Spectral gap of a quantum graph with 13 vertices and 20 wires

The wires are AB, AC, CH, DE, DG, EF, EH, FM, HI, IJ, JL, KL of length 1; AG, AK, BC, BD, CD, FL, GJ, IK of length 2. The Hamiltonian is −d²/dx², with ψ continuous and outgoing slopes that add up to zero at each vertex, so λ₁ = 0. Bound the gap λ₂. How far does it fall when a wire is cut at its midpoint?

Bounds are rounded outwards (lower ones down, upper ones up). Percentages and ratios come from the printed bounds.

Cutting FM disconnects the graph, so rearrangement compares it only with an interval of the same length 28 (Nicaise): λ₂ ≥ π²/784 ≥ 0.0125.

From above, take ψ linear on each wire, with A = −7, B = −10, C = −7, D = −5, E = 2, F = 10, G = −4, H = 0, I = 6, J = 7, K = 7, L = 10, M = 12.

wire | ℓ | ∫ψ′² | ∫ψ | ∫ψ²
AB | 1 | 9 | −17/2 | 73
AC | 1 | 0 | −7 | 49
AG | 2 | 9/2 | −11 | 62
AK | 2 | 98 | 0 | 98/3
BC | 2 | 9/2 | −17 | 146
BD | 2 | 25/2 | −15 | 350/3
CD | 2 | 2 | −12 | 218/3
CH | 1 | 49 | −7/2 | 49/3
DE | 1 | 49 | −3/2 | 19/3
DG | 1 | 1 | −9/2 | 61/3
EF | 1 | 64 | 6 | 124/3
EH | 1 | 4 | 1 | 4/3
FL | 2 | 0 | 20 | 200
FM | 1 | 4 | 11 | 364/3
GJ | 2 | 121/2 | 3 | 74/3
HI | 1 | 36 | 3 | 12
IJ | 1 | 1 | 13/2 | 127/3
IK | 2 | 1/2 | 13 | 254/3
JL | 1 | 9 | 17/2 | 73
KL | 1 | 9 | 17/2 | 73
all | 28 | 835/2 | 1/2 | 3806/3

With its mean removed, λ₂ ≤ (835/2)/(3806/3 − (1/2)²/28) = 140280/426269 ≤ 0.3291.

On all such functions, ∫ψ′² − 0.3∫ψ² has the diagonal (2.4, 1.5, 2.4, 2.4, 2.7, 2.1, 1.5, 2.7, 2.1, 2.1, 1.5, 2.1, 0.9) and the off-diagonals −1.05 for ℓ = 1 and −0.6 for ℓ = 2. Of its pivots 2.40, 1.04, 0.862, 0.354, −0.418, 4.74, 25.6, 3.12, 1.75, 1.56, 1.42, 0.522, 0.153, one is negative, so these functions' gap exceeds 0.3. The rest of a general ψ vanishes at the vertices, adds its energy without a cross term, and costs at least π²/4. By Cauchy–Schwarz, 1/λ₂ ≤ 1/0.3 + 4/π², so λ₂ ≥ 0.2674. Dividing the wires into equal elements, the same two arguments give:

length | nodes | lower | upper | width/upper | time
1 | 21 | 0.3039 | 0.3136 | 3.1% | 4 ms
1/2 | 49 | 0.3052 | 0.3077 | 0.81% | 4 ms
1/4 | 105 | 0.30559 | 0.30619 | 0.20% | 10 ms
1/8 | 217 | 0.30567 | 0.30583 | 0.052% | 50 ms

On a wire of length ℓ, a solution of energy k² is fixed by its end values, which allows an exact count. The number of levels below k² is Σ⌊kℓ/π⌋ plus the number of negative Gaussian pivots of the vertex matrix with diagonal Σ cot kℓ and off-diagonals −1/sin kℓ.

Here every kℓ is below π, so only the pivots count.

k | pivots, A to M | count
0.5529 | 4.24, 1.77, 1.19, −1.17, 7.96, 3.29, 10.2, 5.14, 3.04, 2.65, 2.39, 0.543, 1.6×10⁻⁵ | 1
0.55291 | 4.24, 1.77, 1.19, −1.17, 7.96, 3.29, 10.2, 5.14, 3.04, 2.65, 2.39, 0.543, −0.00019 | 2

The count alone gives 0.305698 ≤ λ₂ ≤ 0.305710, and its lower bound is 24 times the first one.

A cut only removes a constraint, so it cannot raise λ₂. The same count is repeated for each wire that lies on a loop.

cut | trial ψ at its vertices | new λ₂ ≥ | new λ₂ ≤ | change of midpoint
AK | −7, 7 | 0.18283 | 0.18284 | −40%
GJ | −4, 7 | 0.20825 | 0.20826 | −32%
EF | 2, 10 | 0.13567 | 0.13568 | −56%
CH | −7, 0 | 0.20982 | 0.20983 | −31%
DE | −5, 2 | 0.20024 | 0.20025 | −34%
HI | 0, 6 | 0.20729 | 0.20730 | −32%
BD | −10, −5 | 0.27652 | 0.27653 | −9.5%
AB | −7, −10 | 0.27185 | 0.27186 | −11%
AG | −7, −4 | 0.28956 | 0.28957 | −5.3%
BC | −10, −7 | 0.29629 | 0.29630 | −3.1%
JL | 7, 10 | 0.26162 | 0.26163 | −14%
KL | 7, 10 | 0.24941 | 0.24942 | −18%
CD | −7, −5 | 0.30263 | 0.30264 | −1.0%
EH | 2, 0 | 0.28130 | 0.28131 | −8.0%
DG | −5, −4 | 0.27406 | 0.27407 | −10%
IJ | 6, 7 | 0.29847 | 0.29848 | −2.4%
IK | 6, 7 | 0.30362 | 0.30363 | −0.68%
AC | −7, −7 | 0.30564 | 0.30565 | −0.02%
FL | 10, 10 | 0.20589 | 0.20590 | −33%

Among these, the largest fall is 56%, for EF.